Which solvable potential comes closest to a donor with a Gaussian central cell in five dimensions?

In the continuum in five dimensions, H = −½∇² + V(r) in atomic units, with V(r) = −1/r − 0.5e^(−4r²). With n radial nodes, bound the levels (n = 0, ℓ = 1), (n = 1, ℓ = 0), (n = 0, ℓ = 2) and (n = 2, ℓ = 0) by pointwise comparison with solvable potentials. Errors, in brackets, are relative to the binding energy.

Bounds are rounded outwards (lower ones down, upper ones up). Errors and the gap come from the printed numbers; errors marked "under" are worst cases, rounded up.

Let U be V plus the centrifugal term. If U − W ≥ c everywhere, min–max puts each level above c plus W's level, and U − W ≤ c puts it below. Each c is proved in interval arithmetic, for rounded parameters. Only some of the forms tried are listed. On each side the last is the best, leaving aside any that barely improves on a simpler one. Errors are measured from the middle of the node count's interval.

For n = 0, ℓ = 1, U = −1/r − 0.5e^(−4r²) + 3/r², and a validated node count gives −0.055555851 < E < −0.055555850.
- The Kratzer form, W = ½[s(s − 1)/r² − b/r], has the level ½[−b²/(2n + 2s)²]. With s = 2.97 and b = 1.97: W = 2.92545/r² − 0.985/r and U − W ≥ −0.000755, tightest at r ≈ 9.9. Adding ½[−(1.97/5.94)²] ≈ −0.054996 gives E ≥ −0.05576 (0.37%).
- The oscillator form, W = ½[s(s − 1)/r² + b²r²], has the level ½[b(4n + 2s + 1)]. With s = 3 and b = 0.0229: W = 3/r² + 0.000262205r² and U − W ≤ −0.12096, tightest at r ≈ 12. Adding ½[0.0229·7] ≈ 0.08015 gives E ≤ −0.0408 (27%).
- Coulomb, with s = 3 and b = 2: W = 3/r² − 1/r and U − W ≤ 0, tightest at r = ∞. Adding ½[−(2/6)²] ≈ −0.055555556 gives E ≤ −0.05555555 (0.00054%).
- From above, the search found no gain from moving s away from 3 in the Coulomb and oscillator forms.
The gap is 0.37%. At the radii below, the best upper curve is within 10⁻¹² of U. This is how far the other lies from it:
r | 4 | 6.5 | 10 | 15 | 20
probability inside r | 2% | 15% | 50% | 87% | 98%
Kratzer, below | 0.001664 | 0.000212 | 5×10⁻⁷ | 0.000086 | 0.000191

For n = 1, ℓ = 0, U = −1/r − 0.5e^(−4r²) + 1/r², and a validated node count gives −0.0556302 < E < −0.0556301.
- Coulomb, with s = 2 and b = 2.22: W = 1/r² − 1.11/r and U − W ≥ 0, tightest at r = ∞. Adding ½[−(2.22/6)²] ≈ −0.06845 gives E ≥ −0.0685 (23%).
- Kratzer, with s = 1.96 and b = 1.97: W = 0.9408/r² − 0.985/r and U − W ≥ −0.000951, tightest at r ≈ 7.9. Adding ½[−(1.97/5.92)²] ≈ −0.055368 gives E ≥ −0.05632 (1.2%).
- Oscillator, with s = 2 and b = 0.0111: W = 1/r² + 0.000061605r² and U − W ≤ −0.07464, tightest at r ≈ 20. Adding ½[0.0111·9] ≈ 0.04995 gives E ≤ −0.0246 (56%).
- Coulomb, with s = 2 and b = 2: W = 1/r² − 1/r and U − W ≤ 0, tightest at r = ∞. Adding ½[−(2/6)²] ≈ −0.0555556 gives E ≤ −0.055555 (0.14%).

For n = 0, ℓ = 2, U = −1/r − 0.5e^(−4r²) + 6/r², and a validated node count gives −0.0312500002 < E < −0.0312500001.
- Kratzer, with s = 3.98 and b = 1.98: W = 5.9302/r² − 0.99/r and U − W ≥ −0.0003582, tightest at r ≈ 14. Adding ½[−(1.98/7.96)²] ≈ −0.0309367 gives E ≥ −0.031295 (0.14%).
- Oscillator, with s = 4 and b = 0.0111: W = 6/r² + 0.000061605r² and U − W ≤ −0.07464, tightest at r ≈ 20. Adding ½[0.0111·9] ≈ 0.04995 gives E ≤ −0.0246 (21%).
- Coulomb, with s = 4 and b = 2: W = 6/r² − 1/r and U − W ≤ 0, tightest at r = ∞. Adding ½[−(2/8)²] ≈ −0.031250000000 gives E ≤ −0.03125000000 (under 7×10⁻⁷%).

For n = 2, ℓ = 0, U = −1/r − 0.5e^(−4r²) + 1/r², and a validated node count gives −0.0312830 < E < −0.0312829.
- Coulomb, with s = 2 and b = 2.22: W = 1/r² − 1.11/r and U − W ≥ 0, tightest at r = ∞. Adding ½[−(2.22/8)²] ≈ −0.038503 gives E ≥ −0.0386 (23%).
- Kratzer, with s = 1.96 and b = 1.99: W = 0.9408/r² − 0.995/r and U − W ≥ −0.000106, tightest at r ≈ 24. Adding ½[−(1.99/7.92)²] ≈ −0.031566 gives E ≥ −0.03168 (1.3%).
- Oscillator, with s = 2 and b = 0.00358: W = 1/r² + 0.0000064082r² and U − W ≤ −0.0351, tightest at r ≈ 43. Adding ½[0.00358·13] ≈ 0.02327 gives E ≤ −0.0118 (62%).
- Coulomb, with s = 2 and b = 2: W = 1/r² − 1/r and U − W ≤ 0, tightest at r = ∞. Adding ½[−(2/8)²] ≈ −0.0312500 gives E ≤ −0.031250 (0.11%).

By these comparisons, the step from (n = 1, ℓ = 0) up to (n = 0, ℓ = 1) is between −0.00021 and 0.00077, which leaves their order open.